The lowest band of a hard-walled channel in a uniform magnetic field

H = −∂²/∂x² + (−i∂/∂y − A(x))² acts in the continuum strip, with ψ = 0 at x = 0 and ψ = 0 at x = 1. The field B = A′ is 1 for 0 < x < 1, and A(0) = 0. Enclose E, the bottom of the spectrum.

Bounds are rounded outwards (lower ones down, upper ones up), and the parabolas' minima are rounded down. Gaps come from the printed numbers.

Here A = x. For ψ = e^(iky)f(x), the potential for f is (A − k)², with lowest level E(k). The commutator of the two velocities gives H ≥ B ≥ 1. Keeping some kinetic energy, H ≥ −0.9975∂²/∂x² + 0.05B, a potential with steps 0.05 whose spectrum starts above 9.894.

From above, take f = x − x² on 0 < x < 1.
x | ∫f² | ∫f′² | ∫Af² | ∫A²f²
0 to 1 | 1/30 | 1/3 | 1/60 | 1/105
The best k is ⟨A⟩ ≈ 0.5000, with energy 10.0000 + 0.2857 − 0.2500, so E ≤ 10.036.

A ranges from 0 to 1, and beyond those k the potential only rises. In between, E(k) − k² is a minimum of functions linear in k, so it's concave and lies above its chords. Fine step potentials bound E(k) at each node:
k | E(k) ≥ | parabola below E back to the last node (rounded) | its minimum
0 | 10.151 | – | –
1 | 10.151 | k² − 1.0000k + 10.1510 | 9.901 at 0.50
The weakest stretch, 0 to 1, gives E ≥ 9.901.

Finite elements at k = 0.5 give E ≤ 9.902272. Adding nodes where the bound is weakest, with each E(k) bounded to five places:
nodes | weakest k | lower | gap/max abs(B) | seconds
2 | 0.50 | 9.9011 | 0.0012 | 0.02
3 | 0.50 | 9.902238 | 3.4e-5 | 0.02
With 3 nodes, the parabolas stay above the unrounded upper bound outside [0, 1], so any minimizing k lies there.

At k = 0.5, ⟨x⟩ ≈ 0.50, ⟨(A − k)²⟩ ≈ 0.0326 and E″ ≈ 2.0 (uncertified).